Two-sided bounds for a Dirac particle in the cut-off Coulomb potential

In the continuum in two dimensions (ħ = c = 1, unit mass), the radial Dirac equations are G′ + κG/r = (1 + E − V)F and F′ − κF/r = (1 − E + V)G, with V = −0.4/(r + 1). Bound the lowest level above −1 for κ = −1/2, κ = −3/2 and κ = 1/2. Errors are relative to the binding energy 1 − E.

Bounds are rounded outwards (lower ones down, upper ones up). Errors come from the printed numbers.

Eliminating F shows that Q = ∫[(G′ + κG/r)²/(1 + E − V) + (1 − E + V)G²] dr vanishes on an eigenfunction. Its denominator is positive for E > −1, as V ≤ 0. Completing the square with any guess y(r) for −F/G gives Q ≥ ∫(1 + y²)(L − E)G² dr, where L = V + (1 − y² + y′ − 2κy/r)/(1 + y²). So E ≥ inf L. Since Q falls as E rises, any G with Q < 0 at a trial energy under 1 puts a level below it (Talman's minimax). Averages are taken in G². From a simple start, and with coefficients from convex optimization, each step adds the term that does best and can be rounded and proved in interval arithmetic, with near ties going to the shorter formula. A few of the others, picked by rank, are compared with it, using unrounded and uncertified optima. The tables give L at a few radii, the lower bound's error, and the time to round and prove it. Errors are measured from the middle of a validated node count's interval.

Take κ = −1/2. As V ≥ −0.4/r, E ≥ √(1 − (0.4/0.5)²) ≥ 0.600 (406%).
1. With y = 0.15, L = V + (0.9775 + 0.15/r)/1.0225 ≥ 0.8937, tightest at r ≈ 1.5.
2. Adding r/(1 + r) removes 89% of the error. That gain would be 96% as large with r/√(4 + r²) and 49% with 1/(5 + r). The constant drops out. With y = 0.19r/(1 + r), y′ + y/r = 0.19(2 + r)/(1 + r)² and L ≥ 0.918, tightest at r ≈ 2.3.
3. Adding r/(2 + r) removes 91% of the error. That gain would be 88% as large with r e^(−r) and 16% with r/√(0.01 + r²). With y = 0.128r/(1 + r) + 0.0752r/(2 + r), y′ + y/r = 0.128(2 + r)/(1 + r)² + 0.0752(4 + r)/(2 + r)² and L ≥ 0.92069, tightest at r ≈ 1.7 and ∞.
4. Adding r/√(4 + r²) removes 84% of the error. That gain would be 97% as large with r/(5 + r) and 5.4% with r/(0.01 + r²). With y = 0.1228r/(1 + r) + 0.0763r/(2 + r) + 0.00379r/√(4 + r²), y′ + y/r = 0.1228(2 + r)/(1 + r)² + 0.0763(4 + r)/(2 + r)² + 0.00379(8 + r²)/(4 + r²)^(3/2) and L ≥ 0.920912, tightest at r ≈ 0.92 and 3.7.
A node count gives 0.9209532 < E < 0.9209533.
step | L(0.3) | L(1.3) | L(2.9) | L(5.5) | L(10) | error | time
1 | 1.1373 | 0.8949 | 0.9040 | 0.9211 | 0.9343 | 34% | 20 ms
2 | 0.9466 | 0.9205 | 0.9183 | 0.9209 | 0.9240 | 3.7% | 40 ms
3 | 0.92418 | 0.92075 | 0.92080 | 0.92092 | 0.92091 | 0.33% | 90 ms
4 | 0.921794 | 0.920937 | 0.920918 | 0.920924 | 0.920949 | 0.052% | 0.2 s
G = √r e^(−0.27r) has ⟨V⟩ ≈ −0.113120 and ⟨0.27²/(1.9228 − V)⟩ ≈ 0.035840, whose sum is below −0.0772, so E ≤ 0.9228 (2.3%). G = √r e^(−0.328√(r² + 2.25)) has ⟨V⟩ ≈ −0.11664811 and ⟨(0.328r/√(2.25 + r²))²/(1.921006 − V)⟩ ≈ 0.03765408, whose sum is below −0.078994, so E ≤ 0.921006 (0.067%). The Schrödinger equation gives about 0.921224, rest mass included, which these bounds exclude even without the node count.

Take κ = −3/2. As V ≥ −0.4/r, E ≥ √(1 − (0.4/1.5)²) ≥ 0.9637 (43%).
1. With y = 0.104, L = V + (0.989184 + 0.312/r)/1.010816 ≥ 0.9726, tightest at r ≈ 7.2.
2. Adding 1/(2 + r) removes 90% of the error. That gain would be 97% as large with r/(1 + r²). With y = 0.1139 − 0.15/(2 + r), y′ + 3y/r = 0.3417/r − 0.3(3 + r)/(r(2 + r)²) and L ≥ 0.97438, tightest at r ≈ 6.4 and ∞.
3. Adding 1/(1 + r) removes 92% of the error. That gain would be 94% as large with r/(1 + r²). With y = 0.11352 − 0.063/(2 + r) − 0.082/(1 + r), y′ + 3y/r = 0.34056/r − 0.126(3 + r)/(r(2 + r)²) − 0.082(3 + 2r)/(r(1 + r)²) and L ≥ 0.974554, tightest at r ≈ 6.7 and ∞.
A node count gives 0.97457014 < E < 0.97457015.
step | L(2) | L(5.2) | L(9.1) | L(15) | L(20) | error | time
1 | 0.9996 | 0.9734 | 0.9729 | 0.9742 | 0.9750 | 7.7% | 20 ms
2 | 0.97832 | 0.97441 | 0.97441 | 0.97446 | 0.97447 | 0.75% | 70 ms
3 | 0.974911 | 0.974558 | 0.974557 | 0.974561 | 0.974562 | 0.063% | 0.2 s
G = r^(3/2) e^(−0.2r) has ⟨V⟩ ≈ −0.04514504 and ⟨0.2²/(1.974662 − V)⟩ ≈ 0.01980655, whose sum is below −0.025338, so E ≤ 0.974662 (0.36%). G = r^1.65 e^(−0.217r) has ⟨V⟩ ≈ −0.044807536 and ⟨(0.15/r − 0.217)²/(1.9745745 − V)⟩ ≈ 0.019381945, whose sum is below −0.0254255, so E ≤ 0.9745745 (0.017%).

Take κ = 1/2.
1. With y = −0.84/r + 0.09, y′ − y/r = 1.68/r² − 0.09/r and L ≥ 0.9694, tightest at r ≈ 6.2.
2. Adding r/(1 + r) removes 98% of the error. That gain would be 97% as large with 1/(0.5 + r). With y = −0.77/r − 0.243 + 0.35746r/(1 + r), y′ − y/r = 1.54/r² + 0.243/r − 0.35746r/(1 + r)² and L ≥ 0.973744, tightest at r ≈ 2.0 and 9.9.
3. Adding 1/(2 + r) removes 97% of the error. That gain would be 83% as large with r/√(4 + r²). With y = −0.836/r − 0.034 + 0.149152r/(1 + r) − 0.15982/(2 + r), y′ − y/r = 1.672/r² + 0.034/r − 0.149152r/(1 + r)² + 0.31964(1 + r)/(r(2 + r)²) and L ≥ 0.973827, tightest at r ≈ 6.5 and ∞.
A node count gives 0.97382983 < E < 0.97382984.
step | L(2) | L(4.9) | L(8.8) | L(14) | L(20) | error | time
1 | 1.0084 | 0.9703 | 0.9706 | 0.9737 | 0.9761 | 17% | 50 ms
2 | 0.973748 | 0.973844 | 0.973748 | 0.973766 | 0.973818 | 0.33% | 0.1 s
3 | 0.9738323 | 0.9738276 | 0.9738274 | 0.9738278 | 0.9738279 | 0.011% | 0.2 s
G = r^(3/2) e^(−0.21r) has ⟨V⟩ ≈ −0.04706385 and ⟨(2/r − 0.21)²/(1.973888 − V)⟩ ≈ 0.02095183, whose sum is below −0.026112, so E ≤ 0.973888 (0.22%). G = r^1.59 e^(−0.218r) has ⟨V⟩ ≈ −0.046360274 and ⟨(2.09/r − 0.218)²/(1.9738343 − V)⟩ ≈ 0.020194568, whose sum is below −0.0261657, so E ≤ 0.9738343 (0.017%).

Without the node counts, the best bounds above put E(−3/2) − E(−1/2) between 0.05354 and 0.05367, and E(1/2) − E(−3/2) between −0.000748 and −0.000719, which fixes the sign of this spin–orbit splitting.